Weighted clusters for the spin-1/2 ring-exchange model on the Shastry–Sutherland lattice, J = (1, 1), K = 0.3

Spins 1/2 sit on the infinite Shastry–Sutherland lattice (a square lattice with orthogonal diagonal dimers, equivalent to the tiling 3².4.3.4). Its 2D cell has four sites (A1 to A4), and A2(−1,0) is A2 shifted by (−1,0) cells. Each cell's ten bonds form two symmetry classes:
class 1, J₁ = 1: A1–A2, A1–A2(−1,0), A1–A3, A1–A3(0,1), A2–A4, A2–A4(0,1), A3–A4, A3–A4(−1,0) (making a connected net)
class 2, J₂ = 1: A1–A4(−1,1), A2–A3 (making dimers)
H = Σ J Sᵢ·Sⱼ + K Σ R counts each bond once, with K = 0.3 and ħ = 1. Each cell has a term R on the rings A1–A2(−1,0)–A4(−1,0)–A3 and A1–A2–A4(0,1)–A3(0,1). It is the cyclic permutation of the four spins plus its inverse. Bound the ground-state energy per site, e.

Bounds are rounded outwards (lower ones down, upper ones up). Unless stated otherwise, gaps and percentages come from the printed numbers.

Let c₁, c₂ be the means of ⟨S·S⟩ over each class and r that of ⟨R⟩ over the rings. Then e = 2c₁ + 0.5 c₂ + 0.15 r. One bond has S·S = −3/4, 1/4 at total spin 0, 1, with levels −0.75, 0.25. R lies between −2 and 2. Term by term, e ≥ −(5/2) × 0.75 − (1/2) × 0.6 = −2.1750.

Any state bounds e from above. These repeat a unit along the given cell vectors, perhaps with commuting or disjoint gates on top, so that interval arithmetic can evaluate them on the infinite lattice.
optimized unit | repeated by | e ≤
four unentangled spins | (1,0) (0,1) | −0.375 + 10⁻⁶
one 16-site cluster | (2,0) (0,2) | −0.5206
one 16-site cluster joined by three 4-site gates | (2,0) (0,2) | −0.5498

For Anderson's cluster bound, spread one cell's total couplings, 8 for c₁, 2 for c₂ and 0.6 for r, over the matching terms in a cluster, to make an operator W. Averaged over its symmetry copies, ⟨W⟩ = 4e in the ground state, so e ≥ λ/4 for its lowest eigenvalue λ. The weights can be tuned, and other terms added with weights that cancel over equivalent places, since neither changes that average. These are six of 49 clusters tried with tuned weights, each the best trade-off of bound and simplicity in its size range, except V, picked as a weaker contrast:
I, a class-1 bond with five of its seven neighbours: A1, A2, A3, A4(0,1), A3(0,1), A4, A1(1,0)
II, A1 with its five neighbours and three further sites: A1, A4(−1,1), A2, A3, A4, A2(−1,0), A3(0,1), A4(−1,0), A4(0,1)
III, a class-1 bond with its seven neighbours and two further sites: A1, A2, A3, A4(0,1), A3(0,1), A4, A4(−1,1), A1(1,0), A2(−1,0), A4(−1,0), A3(1,0)
IV, a triangle with its eight neighbours and two further sites: A1, A2, A3, A4, A4(−1,1), A2(−1,0), A3(0,1), A4(−1,0), A4(0,1), A1(1,0), A1(0,−1), A2(0,−1), A3(1,0)
V, A1 with its five neighbours and seven further sites: A1, A4(−1,1), A2, A3, A4, A2(−1,0), A3(0,1), A4(−1,0), A4(0,1), A2(0,1), A3(−1,0), A1(1,0), A1(0,−1)
VI, a class-2 bond with its six neighbours and eight further sites: A1, A4(−1,1), A2(−1,0), A3(0,1), A2, A3, A2(−1,1), A3(−1,1), A4, A1(−1,1), A2(0,1), A3(−1,0), A1(−1,0), A1(0,1), A4(−1,0), A4(0,1)

The table has certified lower bounds on e, with the number of free weights in brackets. The gap is from a row's best bound to the best trial state's energy, relative to 0.5873, that state's depth below the infinite-temperature energy 0.0375.
cluster | sites | bonds by class | equal weights | tuned weights | added pair terms | added four-site terms | gap | seconds
I | 7 | 8+2 | −0.9100 | −0.8123 (8) | −0.7879 (14) | −0.7578 (47) | 35% | 0.2
II | 9 | 12+2 | −0.8205 | −0.7300 (6) | −0.7144 (12) | −0.6973 (54) | 25% | 0.4
III | 11 | 15+3 | −0.8118 | −0.7092 (18) | −0.6947 (43) | not run | 25% | 1
IV | 13 | 18+4 | −0.7792 | −0.6890 (11) | −0.6779 (30) | not run | 22% | 3
V | 13 | 16+6 | −0.8075 | −0.7175 (10) | −0.6986 (28) | not run | 25% | 3
VI | 16 | 24+5 | −0.7236 | −0.6771 (7) | −0.6695 (20) | not run | 20% | 22
On VI, tuned weights close 27% of the gap from −0.7236 and added pair terms 4.4%. The 11 sites of III beat the 13 of V by 0.0039.

Number the sites of VI from 1 to 16. Each row's terms share its weight evenly.
for | terms | equal weight | mean in a ground state of that W | tuned weight
c₁ | 1–3, 1–4, 2–3, 2–4 | 4/3 | −0.145 | 3.2
c₁ | 1–5, 1–6, 2–7, 2–8 | 4/3 | −0.249 | 1.8
c₁ | 3–13, 3–15, 4–14, 4–16 | 4/3 | −0.117 | 1.4
c₁ | 5–9, 6–9, 7–10, 8–10 | 4/3 | −0.261 | 0.5
c₁ | 5–16, 6–15, 7–14, 8–13 | 4/3 | −0.320 | 0.6
c₁ | 11–14, 11–16, 12–13, 12–15 | 4/3 | −0.336 | 0.5
c₂ | 1–2 | 0.4 | −0.065 | 1
c₂ | 3–12, 4–11 | 0.8 | −0.173 | 0.5
c₂ | 5–6, 7–8 | 0.8 | −0.104 | 0.5
r | 1–3–15–6, 1–5–16–4, 13–3–2–8, 14–7–2–4 | 0.6 | −1.238 | 0.6
Equal weights let c₁ be −0.336 on 11–14 but −0.117 on the equivalent 3–13. Tuning gives these two terms the weights 0.13 and 0.35, and both means become −0.222 in a mixture of the tuned W's lowest states. For total Sᶻ = 0, 1, 2, 3, 4, W's lowest levels are −2.7096, −2.7056, −2.6540, −2.5129, −2.3360, and no other sector goes below the least of them. With these rounded weights, interval Cholesky factorization proves W ≥ −2.7096, so e ≥ −0.6774. The table's −0.6771 comes from a separate certificate, with the weights tuned to seven decimals.

That optimum still tells apart operators that the lattice makes equivalent. Added terms equalize the sets (a), (b) and (c) in turn, each the best of up to four tried, using seven of the 13 further free weights.
set | added terms | mean just before its turn | weight
(a) | S·S on 1–13, 1–14, 2–15, 2–16 | −0.012 | 0.04
(a) | S·S on 3–5, 3–7, 4–6, 4–8 | 0.017 | 0.2
(a) | S·S on 5–11, 6–12, 7–11, 8–12 | −0.060 | −0.21
(a) | S·S on 9–15, 9–16, 10–13, 10–14 | −0.023 | −0.03
(b) | S·S on 1–7, 1–8, 2–5, 2–6 | −0.005 | 0.36
(b) | S·S on 1–11, 1–12, 2–11, 2–12 | −0.035 | 0
(b) | S·S on 5–15, 6–16, 7–13, 8–14 | −0.074 | −0.36
(c) | S·S on 1–9, 2–10 | 0.026 | 0.02
(c) | S·S on 3–4 | 0.050 | 0.1
(c) | S·S on 13–15, 14–16 | −0.029 | −0.12
The ten earlier weights are now 3.47, 1.95, 1.43, 0.41, 0.36, 0.38, 1.1, 0.6, 0.3, 0.6. With this rounding, W ≥ −2.6852, so e ≥ −0.6713, a gain of 0.0061. With unrounded weights, the three steps bring 38%, 43% and 19% of the gain. The table's −0.6695 comes from a separate certificate, with all 20 free weights tuned to seven decimals.

The best lower bound is the table's entry for VI with added pair terms, whose certificate isn't printed. So −0.6695 ≤ e ≤ −0.5498, which is 0.1748 to 0.2945 below the unentangled state's −0.375. Diagonalizing 20 sites with periods (2,−1) (1,2) gives an uncertified −0.5983.
uncertified mean | optimum of cluster VI | best trial state | difference × coefficient in e
c₁ | −0.2197 | −0.2352 | −0.0310
c₂ | −0.1101 | 0.0199 | 0.0650
r | −1.1673 | −0.5958 | 0.0857
The last column adds up to 0.1197, which is cluster VI's gap.

Retuning cluster IV, without added terms, at other values of K gives these bounds, beside its uncertified means:
K | e ≥ | c₁ | c₂ | r
−0.3 | −0.7391 | −0.30 | 0.05 | 1.07
−0.1 | −0.6480 | −0.34 | 0.11 | 0.69
0.1 | −0.6034 | −0.33 | 0.11 | 0.13
0.5 | −0.8121 | −0.21 | −0.14 | −1.27
0.7 | −0.9411 | −0.21 | −0.13 | −1.31
1.1 | −1.2075 | −0.21 | −0.11 | −1.35
Used as a trial state at another K, the original ground state has energy e + (0.5 r)(K − 0.3), which can't be below that row's bound. Since e ≤ −0.5498, K = 1.1 gives r ≥ (−1.2075 + 0.5498)/0.4 ≥ −1.645 and K = −0.1 gives r ≤ (−0.6480 + 0.5498)/(−0.2) ≤ 0.491.